Counting the vibrational levels of ⁸⁸Sr²⁺–¹²⁹Xe

Let ρ = r/(3.1 Å) > 0 be the scaled separation in ⁸⁸Sr²⁺–¹²⁹Xe, and u = 1/ρ. Without rotation, in cm⁻¹,

H = −B d²/dρ² + V, B = 0.03357, V = −9150u⁴ + 1750u⁶ − 89520u⁸ + 185670u¹⁰ − 125820u¹² + 29050u¹⁴.

B belongs to the reduced mass 52.26 daltons. V was fitted to counterpoise-corrected CCSD(T) energies in a diffuse triple-zeta basis from 2.6 to 7.8 Å (rms error 0.6% of the depth), so its coefficients are not the true long-range constants. The rounded numbers define H, whose continuum starts at 0.

Bound the number N of negative eigenvalues, and the scattering length of this model. All claims are about this model, not about experiment.

Bounds on the scattering length, and figures marked "at least" or "at most", are rounded outwards (lower ones down, upper ones up).

The substitution ψ(ρ) = ρφ(u) turns ⟨H⟩/B into ∫(φ′² + qφ²)du, where bound states have φ(0) = 0, and

q = V/(Bu⁴) ≈ −272600 + 52130u² − 2667000u⁴ + 5531000u⁶ − 3748000u⁸ + 865400u¹⁰.

The long tail is now a finite well, since q ≥ 0 beyond u ≈ 1.17878. Bargmann's bound is the integral of u|q| over that well, about 189366.67 − 25162.53 + 1192363.89 − 2577243.89 + 1941409.84 − 519034.49 = 201699.49, so N ≤ 201699.

The curve Au⁶ − Cu⁴ is solvable at zero energy, by u·exp(−√(A/B)u²/2) times Laguerre polynomials, and gains a level each time C/√(AB) passes 3, 7, 11, …. It lies under V for A = 16000 and C = 24810, as 15660 − 14250u² − 89520u⁴ + 185670u⁶ − 125820u⁸ + 29050u¹⁰ ≥ 0. Then C/√(AB) = 1070.51, so N ≤ 267.

By Sturm's oscillation theorem, N is the number of nodes of the solution of φ″ = qφ that decays into the repulsive wall; it need not vanish at u = 0. Enclose q between staircases and integrate from a point beyond which q ≥ 0. The higher staircase, started with φ = 0, raises H and can only lose nodes. The lower one, started with φ′ = 0, can only gain them. On 8 steps of 0.15, with the phase 0.15√(−q) of each step in units of π:

u | q at most | phase | nodes so far | q at least | phase | nodes so far
1.2 to 1.05 | 31000 | – | 0 | −173000 | 19.86 | 20
1.05 to 0.9 | −172000 | 19.80 | 20 | −353000 | 28.37 | 48
0.9 to 0.75 | −352000 | 28.33 | 48 | −430000 | 31.31 | 80
0.75 to 0.6 | −399000 | 30.16 | 78 | −431000 | 31.35 | 111
0.6 to 0.45 | −331000 | 27.47 | 106 | −400000 | 30.20 | 141
0.45 to 0.3 | −285000 | 25.49 | 131 | −332000 | 27.51 | 169
0.3 to 0.15 | −272000 | 24.90 | 156 | −286000 | 25.53 | 194
0.15 to 0 | −272000 | 24.90 | 181 | −273000 | 24.95 | 219

These staircases give 181 ≤ N ≤ 219. Once the two counts agree, no level crosses zero between the staircases, and the scattering length −3.1φ′(0)/φ(0) Å lies between theirs. Starting from u = 1.3:

steps | N | scattering length (Å) | time
16 | 192 to 213 | no bound | 90 ms
64 | 200 to 205 | no bound | 400 ms
256 | 201 to 203 | no bound | 50 ms
1024 | 202 | [−3190, 110] | 200 ms
4096 | 202 | [−1224, −657] | 700 ms
16384 | 202 | [−989, −852] | 2.8 s
65536 | 202 | [−937, −902] | 10 s

So ⁸⁸Sr²⁺–¹²⁹Xe has exactly 202 vibrational levels in this model. Bargmann's integral is 999 times that, and the solvable curve has 65 too many. The semiclassical count, the integer part of ∫√(−q)du/π + 1/4 = 202.665, is right. Gribakin and Flambaum's estimate of the length is −1618.44 tan 202.1647255π = −921.3 Å, which is not excluded. Some other isotopes, with 65536 steps:

pair | B | semiclassical | N | scattering length (Å)
⁸⁶Sr²⁺–¹²⁹Xe | 0.03403 | 201.29 | 201 | [1213, 1253]
⁸⁷Sr²⁺–¹³¹Xe | 0.03359 | 202.60 | 202 | [−564, −535]
⁸⁸Sr²⁺–¹³¹Xe | 0.03336 | 203.30 | 203 | [1155, 1195]
⁸⁸Sr²⁺–¹³²Xe | 0.03325 | 203.64 | 203 | [−757, −725]

Gaps and ratios use the printed bounds unless stated. Intermediate decimals and uncertified values are each rounded from full precision.